A bulk donor with Weyl spin–orbit coupling, in a Zeeman field

In effective atomic units, H = ½p² + 1.5σ·p − 0.2σ_z − 1/r, with Pauli matrices σ. Enclose E, the lowest level with J_z = L_z + σ_z/2 = 3/2, in the 3D continuum.

Bounds, including intermediate ones, are rounded outwards (lower ones down, upper ones up), and each ε up to which W ≥ 0 is proved is rounded down. Gaps and percentages come from the printed numbers.

Without the attraction, H₀ has the lowest band ½p² − √((1.5p_x)² + (1.5p_y)² + (1.5p_z − 0.2)²). At its minimum the spin lies along the field, and the energy is E₀ = −1.5²/2 − 0.2 = −1.325.

Absorbing the coupling into a matrix gauge field costs at most (2.25 + 2.25 + 2.25)/2, so the diamagnetic inequality gives E ≥ −0.5 − 3.375 − 0.2 = −4.075. Giving 0.125p² to the attraction puts its lowest level in this sector, n = 2, at −0.125/0.25. Then the band of H₀ − 0.125p² starts at −1.5²/1.5 − 0.2 = −1.7. Together, E ≥ −2.2000. From above, the trial function r e^(−λr) with nℓ, m, spin = 2p, 1, ↑ has ⟨H⟩ = 0.5λ² − 0.5λ − 0.2, and λ = 0.5 gives E ≤ −0.325.

To prove E ≥ ε, show that H − ε has no negative eigenvalue. For a share t of the kinetic energy, write H − ε = [t(p² + λ²)/2 − 1/r] + W. The bracket is diagonal in the Sturmians, which are Coulomb functions with the common exponent λ and ⟨1/r⟩ = 1, here times i^ℓ. Its entries are tλn − 1, with n = radial nodes + ℓ + 1, so only the first few are negative. If W ≥ 0, then W ≥ WP(PWP)⁻¹PW for any projector P (Aronszajn), and with P on a few Sturmians that leaves a finite matrix. For one function φ, with w = ⟨s, Wφ⟩ on each Sturmian s, the determinant changes sign, so that one negative eigenvalue is lifted, if ⟨φ, Wφ⟩ + Σw²/(tλn − 1) < 0. Sturmians left out of a table have w = 0.

Take t = 0.21, λ = 2 and ε = −2.05. Then the band of H₀ − 0.105p² starts at −1.5²/1.58 − 0.2 ≥ −1.62406. That is at least ε + tλ²/2 = −1.63, so W ≥ 0. For the single Sturmian φ with nℓ, m, spin = 2p, 1, ↑,
  Wφ = [3.16/r + 0.05 + 1.5σ·p − 0.2σ_z]φ.
The table has each operator's element between s and φ at λ = 1. By scaling, w is their sum with the weights 0.05/2 = 0.025, 1.5 and −0.2/2 = −0.1, plus 3.16 for s = φ.
s (nℓ, m, spin) | overlap | σ·p | σ_z | w | tλn − 1 | w²/(tλn − 1)
2p, 1, ↑ | 2 | 0 | 2 | 3.010 | −0.16 | −56.63
3p, 1, ↑ | −1 | 0 | −1 | 0.07500 | 0.26 | 0.022
3d, 2, ↓ | 0 | −2 | 0 | −3.000 | 0.26 | 34.62
3d, 1, ↑ | 0 | 1 | 0 | 1.500 | 0.26 | 8.654
The last column and ⟨φ, Wφ⟩ = 3.010 add up to −10 < 0. That lifts the bracket's only negative entry, so E ≥ −2.05.

Now P takes all Sturmians with n ≤ N. The upper bound is Rayleigh–Ritz's in the same shells, with its own λ, and both are checked in interval arithmetic.
N | functions | λ | t | lower | upper | gap/binding | seconds, given λ
2 | 1 | 1.9 | 0.22 | −2.04 | −0.3 | 3.8 | 0.009
3 | 4 | 1.9 | 0.184 | −1.92 | −1.65 | 0.58 | 0.01
4 | 9 | 1.9 | 0.167 | −1.854 | −1.733 | 0.26 | 0.01
6 | 25 | 1.9 | 0.15 | −1.798 | −1.7802 | 0.039 | 0.01
8 | 49 | 1.9 | 0.148 | −1.7883 | −1.78632 | 0.0043 | 0.02
11 | 100 | 1.9 | 0.147 | −1.787159 | −1.787093 | 1.4e-4 | 0.03
15 | 196 | 1.9 | 0.14 | −1.78712157 | −1.78712082 | 1.6e-6 | 0.04
21 | 400 | 1.9 | 0.14 | −1.78712112604 | −1.78712112536 | 1.5e-9 | 0.2
The binding energy obeys 0.46212112536 ≤ E₀ − E ≤ 0.46212112604, and relative gaps use its lower end. The earlier lower bounds fall short of the best upper one by 495% (diamagnetic inequality), 89% (shared kinetic energy) and 57% (one-function projection).

Perturbation theory from −1/8 adds −0.2 at first order, and −5.625 (ℓ = 2) at second order. Its total, −5.95, is below the best lower bound by 901% of the binding energy.

Keeping only the lowest angular momenta, at N = 11 and the same λ, with t searched afresh:
max ℓ | its weight in ψ at N = 21 (uncertified) | lower | upper
1 | 0.4839 | −2.04 | −0.3
2 | 0.4599 | −1.841 | −1.763
3 | 0.0525 | −1.7901 | −1.7851
4 | 0.0035 | −1.78726 | −1.78698
5 | 1.7e-4 | −1.787162 | −1.787088

At N = 11 and λ = 1.9, a small t leaves more Sturmians with tλn < 1, and a large t makes W ≥ 0 fail sooner:
t | 1/(tλ) | W ≥ 0 is proved up to ε = | lower
0.01 | 52.6 | −1.3545 | none found
0.04 | 13.2 | −1.4441 | none found
0.08 | 6.58 | −1.5673 | −1.78733
0.147 | 3.58 | −1.7843 | −1.787159
0.29 | 1.81 | −2.3080 | −2.309

The best Ritz function's moments (uncertified), with the first trial's in brackets, are ⟨1/r⟩ ≈ 0.703 (0.250), ⟨r⟩ ≈ 1.68 (5.00), ⟨σ·p⟩ ≈ −1.77 (0) and ⟨σ_z⟩ ≈ 0.543 (1.00).

Other levels, bounded the same way:
sector | level | lower | upper | level − E ≥ | ≤
J_z = 1/2 | 1 | −2.38535 | −2.38534 | −0.59823 | −0.59821
J_z = −1/2 | 1 | −2.21434 | −2.21433 | −0.42722 | −0.42720
J_z = −3/2 | 1 | −1.70264 | −1.70263 | 0.08448 | 0.08450

The sector's lowest level of H + gσ_z is concave in g, and its slope is the mean ⟨σ_z⟩. So the chords between lower bounds at ±g and E ≤ −1.78712112536 enclose that mean.
g | lower at g | lower at −g | mean ≥ | ≤
0.06 | −1.75668852724 | −1.82156542654 | 0.507 | 0.575
0.006 | −1.78388496158 | −1.79039729556 | 0.5393 | 0.5461
0.0006 | −1.78679569704 | −1.78744695507 | 0.54238 | 0.54305